Ground-state conditions on ⟨ZZ⟩ for the spin-1/2 XXZ model in a field on the tetragonal lattice, J = (0.5, −1), Δ = 1.5, h = 2.5

Spins 1/2 with Pauli matrices X, Y, Z sit on the infinite tetragonal lattice (square layers in a simple stack). Its 3D cell has one site (A), and A(1,0,0) is A shifted by (1,0,0) cells. Each cell's three bonds form two symmetry classes:
class 1, J₁ = 0.5: A–A(1,0,0), A–A(0,1,0) (in a layer, making sheets)
class 2, J₂ = −1: A–A(0,0,1) (between layers, making chains)
H = Σ J (XᵢXⱼ + YᵢYⱼ + Δ ZᵢZⱼ) − h Σ Zᵢ counts each bond once, with Δ = 1.5 and h = 2.5. Bound z₁, the mean of ⟨ZZ⟩ over the class-1 bonds, from both sides, for every periodic state that has the least energy per site, e.

Bounds and ranges are rounded outwards (lower ends down, upper ends up), and a tiny safety margin can shift even round values. Widths and percentages come from the printed numbers.

Let t₁, t₂ be the means of ⟨XX + YY⟩ over each class, z₁, z₂ those of ⟨ZZ⟩ over each class and m that of ⟨Z⟩ over the sites. Then e = t₁ − t₂ + 1.5 z₁ − 1.5 z₂ − 2.5 m. Averaged over spin rotations about z, a bond has ⟨XX⟩ = ⟨YY⟩ = t/2. A ground state is stationary, ⟨[H, O]⟩ = 0 for any local O. It is also stable, ⟨P†[H, P]⟩ ≥ 0, as no local operator P can lower its energy (Bratteli–Kishimoto–Robinson). Both conditions are linear in the state, so they survive averaging over symmetries.

Call A site 0 and its neighbours A(1,0,0), A(−1,0,0), A(0,1,0), A(0,−1,0), A(0,0,1), A(0,0,−1) sites 1 to 6. Then
  [H, X₀]/2i = −2.5 Y₀ + 0.75 Y₀Z₁ + 0.75 Y₀Z₂ + 0.75 Y₀Z₃ + 0.75 Y₀Z₄ − 1.5 Y₀Z₅ − 1.5 Y₀Z₆ − 0.5 Z₀Y₁ − 0.5 Z₀Y₂ − 0.5 Z₀Y₃ − 0.5 Z₀Y₄ + Z₀Y₅ + Z₀Y₆
  [H, Y₀]/2i = 2.5 X₀ − 0.75 X₀Z₁ − 0.75 X₀Z₂ − 0.75 X₀Z₃ − 0.75 X₀Z₄ + 1.5 X₀Z₅ + 1.5 X₀Z₆ + 0.5 Z₀X₁ + 0.5 Z₀X₂ + 0.5 Z₀X₃ + 0.5 Z₀X₄ − Z₀X₅ − Z₀X₆
For P = aX₀ + ibY₀, stability reads a²(2.5 m − 3z₁ + 3z₂ − t₁ + t₂) + 2ab(−2.5) + b²(2.5 m − 3z₁ + 3z₂ − t₁ + t₂) ≥ 0 for all real a and b. In particular a = ±b gives 5m − 6z₁ + 6z₂ − 2t₁ + 2t₂ − 5 ≥ 0 and 5m − 6z₁ + 6z₂ − 2t₁ + 2t₂ + 5 ≥ 0.

Any state bounds e from above. These repeat a unit along the given cell vectors, perhaps with commuting or disjoint gates on top, so that interval arithmetic can evaluate them on the infinite lattice.
optimized unit | repeated by | e ≤
two unentangled spins | (1,1,0) (1,−1,0) (0,0,1) | −3 + 10⁻⁶
two spins with 6 commuting gates exp(−iθSᶻSᶻ), one a bond, in local axes | (1,1,0) (1,−1,0) (0,0,1) | −3.0937
one 8-site cluster | (2,0,0) (0,2,0) (0,0,2) | −3.0492
one 8-site cluster joined by two 4-site gates | (2,0,0) (0,2,0) (0,0,2) | −3.0965

The matrix ⟨P†Q⟩ over any list of operators is positive semidefinite in every state. A ground state averaged over symmetries keeps its energy, so entries can be equated under translations and 16 point operations, and many vanish or coincide by spin symmetries and time reversal. Optimizing over the remaining entries, or moments, is a semidefinite program, whose dual certificate is verified in interval arithmetic. The list is centred on A, with 1 included, and reach is the sum of an operator's sites' distances from the centre, in bonds. This positivity uses X, Y, Z to reach 2 (75); H's own bond strings to reach 1 (18); other Pauli strings on bonds to reach 1 (36); products of spins two steps apart to reach 2 (297). Stability uses X, Y, Z to reach 2 (75); bond strings to reach 1 (54). The equations come from those short products O of two listed operators whose commutator needs no new moment. Each row minimizes and maximizes z₁, and also e where no trial energy is assumed.
row | constraints | moments | equations | z₁ | width, of the possible 2 | e | seconds for z₁
1 | positivity, and e at most the unentangled state's | 523 | 0 | −1.000 to 0.162 | 58% | ≥ −3.1608 | 2
2 | positivity, and e at most the best trial state's | 523 | 0 | −0.988 to −0.172 | 41% | ≥ −3.1608 | 2
3 | positivity and stationarity, with no trial state | 523 | 6 | −1.000 to 1.000 | 100% | −3.1604 to 3.3144 | 1
4 | row 3, and stability for P on one site | 523 | 6 | −1.000 to 1.000 | 100% | −3.1604 to −0.7352 | 2
5 | row 3, and stability for sums of one-site operators | 603 | 6 | −1.000 to 0.962 | 98% | −3.1604 to −0.9476 | 3
6 | row 5, with bond strings in those sums | 941 | 36 | −0.978 to 0.955 | 97% | −3.1508 to −1.7968 | 3
7 | row 6 without stationarity | 941 | 0 | −0.979 to 0.955 | 97% | −3.1562 to −1.7950 | 4
8 | row 6, and e at most the best trial state's | 941 | 36 | −0.977 to −0.218 | 38% | ≥ −3.1508 | 6
9 | row 8 with longer lists | 2529 | 84 | −0.976 to −0.323 | 33% | ≥ −3.1365 | 29

Row 9 takes X, Y, Z to reach 3 (189); H's own bond strings to reach 3 (108) for positivity and X, Y, Z to reach 3 (189) for stability. The trial energy alone (row 2) leaves a window of 0.816, stability and stationarity alone (row 6) leave 1.933, and together (row 8) they leave 0.759. With no wavefunction at all, the conditions prove e ≤ −1.7968, which is weaker than even the unentangled state.

The rows' certificates aren't printed. Row 9 gives the best lower bound on e, and a trial state the best upper one. So −3.1365 ≤ e ≤ −3.0965, which is 0.0965 to 0.1365 below the unentangled state's −3. Diagonalizing 12 sites with periods (2,0,−1) (1,1,2) (0,2,−1) gives an uncertified −3.1357.
The result is −0.976 ≤ z₁ ≤ −0.323, from row 9. The unentangled state has −1.000, which is ruled out, and the best trial state has −0.972. Row 8 also bounds other symmetry-averaged means:
mean | proved range
t₁ | −0.714 to −0.175
t₂ | −0.015 to 0.460
z₂ | 0.496 to 0.972
XX on A–A(1,1,0) (2 steps apart) | −0.038 to 0.283
XX on A–A(1,0,1) (2 steps apart) | −0.274 to 0.025
XX on A–A(1,1,1) (3 steps apart) | −0.076 to 0.298

At other fields, row 6 needs no trial state to give:
h | z₁ | e | width of e's range, relative to its lower end
1 | −0.978 to 0.556 | −3.1245 to −0.9366 | 70%
1.5 | −0.978 to 0.672 | −3.1266 to −1.2291 | 61%
2 | −0.978 to 0.804 | −3.1319 to −1.5106 | 52%
3 | −0.978 to 1.000 | −3.2822 to −2.0930 | 36%
3.5 | −0.978 to 1.000 | −3.5804 to −2.3971 | 33%
4.5 | −0.978 to 1.000 | −4.5001 to −3.0308 | 33%